One qubit and three modes with transverse and anisotropic coupling

With Pauli matrices X, Y, Z and untruncated oscillators a, b and c, in units of a's quantum,
H = 0.5Z + a†a + 0.5b†b + 0.5c†c + 0.5X(a + a†) + 0.6X(b + b†) + [(0.5X + 0.25iY)c† + h.c.].
Bound the ground energy E from below, by sums of squares and by constraints on the ground state's moments.

Bounds are rounded outwards (lower ones down, upper ones up). Gaps and percentages come from the printed numbers, unless stated otherwise.

H is real and commutes with Z(−1)^(a†a + b†b + c†c). A Ritz state with up to 16 quanta gives E ≤ −1.545099, which is S ≈ 1.05 below the uncoupled level at −0.500. Dropping the squares A†A with A = 0.5X + a, 0.5A†A with A = 1.2X + b and 0.5A†A with A = X + 0.5iY + c leaves −1.595 + Z, so E ≥ −2.5950, a gap of 1.0 S.

Any other squares A†A may be dropped too, if what remains acts on the qubit alone. Letting A combine a, a†, b, b†, c, c† and qubit operators of the same symmetry gives −1.8059, closing 75% of that gap. Further terms in A, the best pair first, with the runners-up in brackets:
Zc and Zc†: −1.6438, 91% closed (in their place, the pair with Zb would reach about −1.6548 and that with Za −1.7411).
Zb and Zb†: −1.6166, 93% closed (in their place, the pair with Za would reach about −1.6355).
Za and Za†: −1.6130, 94% closed.

Pruned and rounded, such a certificate is H = R + Σ Qᵢⱼvᵢ†vⱼ, with Q positive semidefinite and given by its lower triangle:
v = (X, iY, a, a†, b, b†, Zc, Zc†),
Q = [1.03; −0.25, 0.57; 0.44, −0.03, 0.98; 0.06, −0.03, 0, 0.02; 0.5, −0.06, −0.02, 0.01, 0.44; 0.1, −0.06, −0.01, 0.02, 0, 0.06; 0.09, 0.39, 0.03, 0.01, 0.05, 0.03, 0.43; −0.16, 0.11, −0.01, −0.03, −0.03, −0.05, 0, 0.07].
Expanding reproduces H's terms with oscillators, for example:
Xa: 0.44 + 0.06 = 0.5
Xb: 0.5 + 0.1 = 0.6
Xc: 0.39 + 0.11 = 0.5
iYc: −0.09 − 0.16 = −0.25
a†a: 0.98 + 0.02 = 1
b†b: 0.44 + 0.06 = 0.5
c†c: 0.43 + 0.07 = 0.5
iYa: 0.03 − 0.03 = 0
iYb: 0.06 − 0.06 = 0
ab: −0.01 + 0.01 = 0
What remains is R = −1.75, so E ≥ −1.75. This short version closes 80% of the first gap.

Allowing every A that is linear in the oscillators is the same as minimizing ⟨H⟩ over moments of degree 2 with all ⟨A†A⟩ ≥ 0, and gives −1.6130. An eigenstate also has ⟨[H, O]⟩ = 0, which that optimum violates. Of the most violated cases, these four gain most, with shares from unrounded bounds:
[H, Xb] = −0.6 − 0.5Xb + iYb − 0.5(Zbc − Zc†b) has the mean 0.14. Imposed alone, it closes 30% of what is left.
[H, Xc] = −0.5 + 0.25Z − 0.5Xc + iYc − 0.5(Zc² − Zc†c) has the mean 0.14. Imposed alone, it closes 18% of what is left.
[H, Xa] = −0.5 − Xa + iYa − 0.5(Zac − Zc†a) has the mean 0.066. Imposed alone, it closes 3.8% of what is left.
[H, iYb] = −0.6Z + Xb − 0.5iYb − Zab − Za†b − Zbc − Zc†b − 1.2(Zb² + Zb†b) has the mean 0.15. Imposed alone, it closes under 1% of what is left.
A ground state has ⟨O†[H, O]⟩ ≥ 0 as well, since O cannot lower its energy. The cases that limit the fourth moments are
O = a²: ⟨Xa†²a + 2a†²a²⟩ ≤ 0.
O = ab: ⟨0.6Xa†b†a + 0.5Xa†b†b + 1.5a†b†ab⟩ ≤ 0.
O = ac: ⟨0.5(Xa†c†a + Xa†c†c) + 0.25iYa†c†a + 1.5a†c†ac⟩ ≤ 0.
O = b²: ⟨1.2Xb†²b + b†²b²⟩ ≤ 0.
O = bc: ⟨0.5Xb†c†b + 0.25iYb†c†b + 0.6Xb†c†c + b†c†bc⟩ ≤ 0.
O = c²: ⟨Xc†²c + 0.5iYc†²c + c†²c²⟩ ≤ 0.

In the table O runs over the products whose commutator fits the degree, and ⟨Oᵢ†[H, Oⱼ]⟩ is a positive matrix.
constraints | moments | lower bound | gap/S | time
degree 2: squares | 31 | −1.6130 | 0.065 | 10 ms
and [H, O] | 31 | −1.5514 | 0.0060 | 20 ms
and O†[H, O] | 31 | −1.5513 | 0.0059 | 40 ms
degree 4: squares alone | 219 | −1.6130 | 0.065 | 0.2 s
and O†[H, O] for O = a², ab, ac, b², bc, c² | 219 | −1.5614 | 0.016 | 0.1 s
and [H, O] | 219 | −1.5470 | 0.0018 | 0.2 s
and O†[H, O] | 219 | −1.545114 | 1.4e-5 | 0.3 s
Squares of degree 4 alone gain nothing, as their quartic terms cannot cancel. The solver's residuals are bounded with the ground state's ‖aᵏψ‖ ≤ 0.5ᵏ, ‖bᵏψ‖ ≤ 1.2ᵏ and ‖cᵏψ‖ ≤ 1.5ᵏ, which follow from taking those powers for O. Maximizing ⟨H⟩ under the last row's constraints gives E ≤ −1.5401 with no trial state.

With ⟨H⟩ held below the Ritz bound, the sixth row encloses these moments of the equal mixture of ground states:
moment | first row's optimum (uncertified) | proved
⟨Z⟩ | −0.259 | [−0.25, −0.21]
⟨Xa⟩ | −0.467 | [−0.47, −0.45]
⟨Xb⟩ | −1.084 | [−1.11, −1.05]
⟨Xc⟩ | −0.939 | [−0.94, −0.89]
⟨iYc⟩ | 0.128 | [0.07, 0.09]
⟨a²⟩ | 0.233 | [0.227, 0.235]
⟨a†a⟩ | 0.225 | [0.21, 0.23]
⟨b†b⟩ | 1.223 | [1.19, 1.30]
⟨c†c⟩ | 0.903 | [0.83, 0.91]